Charge transfer with three strictly correlated electrons on 11 sites of a square lattice

A finite lattice model has three electrons, at most one per site. The sites are A (0,0), B (1,0), C (2,0), D (2,1), E (1,2), F (5,0), G (5,1), H (6,1), J (7,1), K (8,1), L (7,3):

  A B C     F
      D     G H J K
    E
                L

The gate-screened pair energy 120(1/r − 1/√(r² + 16)) is rounded to w = 91, 57, 33, 27, 18, 16, 14, 11, 9, 8, 7, 5, 5, 4, 4, 3, 3, 3, 2, 2, 2 at squared distances r² = 1, 2, 4, 5, 8, 9, 10, 13, 16, 17, 20, 25, 26, 29, 34, 36, 37, 45, 50, 58, 65. For 0 ≤ x ≤ 0.6 the mean occupations are ρ = A x, B 0.2, C 0.3, D 0.4, E 0.2, F 0.6 − x, G 0.6 − x, H 0.4, J 0.2, K x, L 0.1. A plan is a mixture of configurations (lists of occupied sites) with these means, and V(x) is the least mean repulsion of any plan.

The pair energies are
   B  C  D  E  F  G  H  J  K  L
A 91 33 27 27  5  5  3  2  2  2
B    91 57 33  9  8  5  3  2  3
C       91 27 16 14  8  5  3  4
D          57 14 16  9  5  3  4
E              7  8  5  3  2  3
F                91 57 27 14 11
G                   91 33 16 18
H                      91 33 27
J                         91 33
K                            27

Lower bounds. For a potential u on the sites, let c be the least of repulsion minus summed u over the 165 configurations. Averaging over a plan gives V(x) ≥ c + Σ u_i ρ_i(x), a line of slope u_A + u_K − u_F − u_G. Each u below is optimal at the stated x, and a configuration that attains c is in brackets.
1. At x = 0, u = (11, 18, 26, 27, 16, 83, 91, 54, 19, 0, 3) has c = 101 − 185 = −84 (AFG) and Σuρ = 155.5 − 163x, so V ≥ 71.5 − 163x.
2. At x = 0.6, u = (9, 12, 16, 11, 4, 0, 2, 16, 11, 9, 4) has c = 44 − 41 = 3 (ACH) and Σuρ = 22.6 + 16x, so V ≥ 25.6 + 16x.
3. Lines 1 and 2 cross at x ≈ 0.26, where u = (14, 18, 25, 26, 16, 52, 58, 49, 18, 0, 1) has c = 48 − 98 = −50 (ADG) and Σuρ = 114 − 96x, so V ≥ 64 − 96x.
4. Lines 1 and 3 cross at x ≈ 0.11, where u = (13, 19, 26, 28, 16, 54, 61, 52, 18, 0, 1) has c = 48 − 102 = −54 (ADG) and Σuρ = 119.5 − 102x, so V ≥ 65.5 − 102x.
5. Lines 2 and 3 cross at x ≈ 0.34, where u = (0, 5, 12, 12, 1, 12, 14, 22, 17, 2, 0) has c = 39 − 34 = 5 (ADH) and Σuρ = 37.4 − 24x, so V ≥ 42.4 − 24x.
6. Lines 1 and 4 cross at x ≈ 0.10, where u = (12, 18, 26, 27, 16, 82, 90, 54, 19, 0, 3) has c = 101 − 184 = −83 (AFG) and Σuρ = 154.3 − 160x, so V ≥ 71.3 − 160x.
7. Lines 2 and 5 cross at x = 0.42, where u = (0, 4, 9, 10, 2, 0, 1, 14, 9, 6, 1) has c = 39 − 24 = 15 (ADH) and Σuρ = 16 + 5x, so V ≥ 31 + 5x.
8. Lines 5 and 7 cross at x ≈ 0.39, where u = (1, 5, 12, 11, 1, 11, 12, 21, 16, 3, 0) has c = 39 − 33 = 6 (ADH) and Σuρ = 34.6 − 19x, so V ≥ 40.6 − 19x.
9. Lines 2 and 7 cross at x ≈ 0.49, where u = (1, 5, 9, 10, 3, 0, 1, 15, 10, 7, 2) has c = 39 − 26 = 13 (ADH) and Σuρ = 17.1 + 7x, so V ≥ 30.1 + 7x.
10. Lines 5 and 8 cross at x = 0.36, where u = (1, 6, 13, 12, 1, 12, 13, 21, 16, 2, 0) has c = 39 − 34 = 5 (ADH) and Σuρ = 36.7 − 22x, so V ≥ 41.7 − 22x.

Upper bounds. At both ends, and wherever the highest line changes, a plan attains it:
x = 0: 0.4 DFH + 0.1 BFG + 0.1 BGJ + 0.1 CEG + 0.1 CGJ + 0.1 CGL + 0.1 EFG costs 0.4·80 + 0.1·108 + 0.1·44 + 0.1·49 + 0.1·52 + 0.1·36 + 0.1·106 = 71.5.
Lines 1 and 6, x = 0.2/3 = 1/15: 1/3 DFH + 1/6 BGJ + 1/6 CEG + 1/15 AFG + 1/15 CGK + 1/15 DFL + 1/30 BFH + 1/30 CGJ + 1/30 CGL + 1/30 EFH costs (1/3)·80 + (1/6)·44 + (1/6)·49 + (1/15)·101 + (1/15)·33 + (1/15)·29 + (1/30)·71 + (1/30)·52 + (1/30)·36 + (1/30)·69 = 1819/30.
Lines 6 and 4, x = 5.8/58 = 0.1: 0.3 DFH + 0.2 BGJ + 0.2 CEG + 0.1 AFH + 0.1 CGK + 0.1 DFL costs 0.3·80 + 0.2·44 + 0.2·49 + 0.1·65 + 0.1·33 + 0.1·29 = 55.3.
Lines 4 and 3, x = 1.5/6 = 0.25: 0.2 CEH + 0.15 BGK + 0.15 DFJ + 0.1 ADH + 0.1 AFH + 0.1 CGK + 0.1 DFL + 0.05 ADG + 0.05 BGJ costs 0.2·40 + 0.15·26 + 0.15·46 + 0.1·39 + 0.1·65 + 0.1·33 + 0.1·29 + 0.05·48 + 0.05·44 = 40.
Lines 3 and 5, x = 21.6/72 = 0.3: 0.2 ADH + 0.2 BGK + 0.2 CEH + 0.1 AFJ + 0.1 CGK + 0.1 DFJ + 0.1 DFL costs 0.2·39 + 0.2·26 + 0.2·40 + 0.1·34 + 0.1·33 + 0.1·46 + 0.1·29 = 35.2.
Lines 5 and 10, x = 0.7/2 = 0.35: 0.25 ADH + 0.2 BGK + 0.1 AFJ + 0.1 CEH + 0.1 CEJ + 0.1 DFK + 0.05 CGK + 0.05 CHL + 0.05 DFL costs 0.25·39 + 0.2·26 + 0.1·34 + 0.1·40 + 0.1·35 + 0.1·31 + 0.05·33 + 0.05·39 + 0.05·29 = 34.
Lines 10 and 8, x = 1.1/3 = 11/30: 4/15 ADH + 0.2 BGK + 2/15 CEJ + 2/15 DFK + 1/15 AFJ + 1/15 CEH + 1/15 CHL + 1/30 AFL + 1/30 CGK costs (4/15)·39 + 0.2·26 + (2/15)·35 + (2/15)·31 + (1/15)·34 + (1/15)·40 + (1/15)·39 + (1/30)·18 + (1/30)·33 = 1009/30.
Lines 8 and 7, x = 9.6/24 = 0.4: 0.3 ADH + 0.2 BGK + 0.2 CEJ + 0.1 AFK + 0.1 CHL + 0.1 DFK costs 0.3·39 + 0.2·26 + 0.2·35 + 0.1·21 + 0.1·39 + 0.1·31 = 33.
Lines 7 and 9, x = 0.9/2 = 0.45: 0.25 ADH + 0.15 BGK + 0.1 ADJ + 0.1 AFK + 0.1 CEJ + 0.1 CEK + 0.1 CHL + 0.05 BFK + 0.05 DHK costs 0.25·39 + 0.15·26 + 0.1·34 + 0.1·21 + 0.1·35 + 0.1·32 + 0.1·39 + 0.05·25 + 0.05·45 = 33.25.
Lines 9 and 2, x = 4.5/9 = 0.5: 0.2 ADH + 0.2 ADJ + 0.2 CEK + 0.1 AFK + 0.1 BGK + 0.1 BHL + 0.1 CHK costs 0.2·39 + 0.2·34 + 0.2·32 + 0.1·21 + 0.1·26 + 0.1·35 + 0.1·44 = 33.6.
x = 0.6: 0.2 ADJ + 0.2 ADK + 0.2 BHK + 0.2 CEK + 0.1 ACH + 0.1 AHL costs 0.2·34 + 0.2·32 + 0.2·40 + 0.2·32 + 0.1·44 + 0.1·32 = 35.2.
Mixing neighbouring plans attains it in between, so V is exact throughout. Its greatest sag below its end-to-end chord is 18.15, and relative to that the largest gap was 53% with 2 lines, 17% with 3 or 4, 4.3% with 5 or 6, 0.91% with 7, 0.45% with 8 and 0.11% with 9.

At a kink two potentials are optimal, so their difference stops a combination of counts n from fluctuating:
x | slope | in every optimal plan
1/15 | −163 → −160 | n(A) − n(FG) = −1
0.1 | −160 → −102 | n(ABD) − n(J) − 2n(HL) − 28n(F) − 29n(G) = −29, and also n(FG) = 1
0.25 | −102 → −96 | n(A) − n(BC) − 2n(DF) − 3n(GH) = −4, and also n(AEJKL) = 1
0.3 | −96 → −24 | 16n(K) + 13n(JL) + n(BC) − n(E) − 13n(H) − 26n(F) − 30n(G) = −13, and also n(FGH) = 1
0.35 | −24 → −22 | n(ABC) − n(GHJ) = 0
11/30 | −22 → −19 | 2n(K) + n(AEHJL) = 2
0.4 | −19 → 5 | 2n(K) + n(EL) − n(C) − 3n(HJ) − 5n(FG) = −3, and also n(HJK) = 1
0.45 | 5 → 7 | n(CDFG) = 1
0.5 | 7 → 16 | 7n(A) + 6n(BC) + n(KL) − n(F) = 7, and also n(ABC) = 1
For any bias b between −96 and −24, V(x) − bx is least at x = 0.3.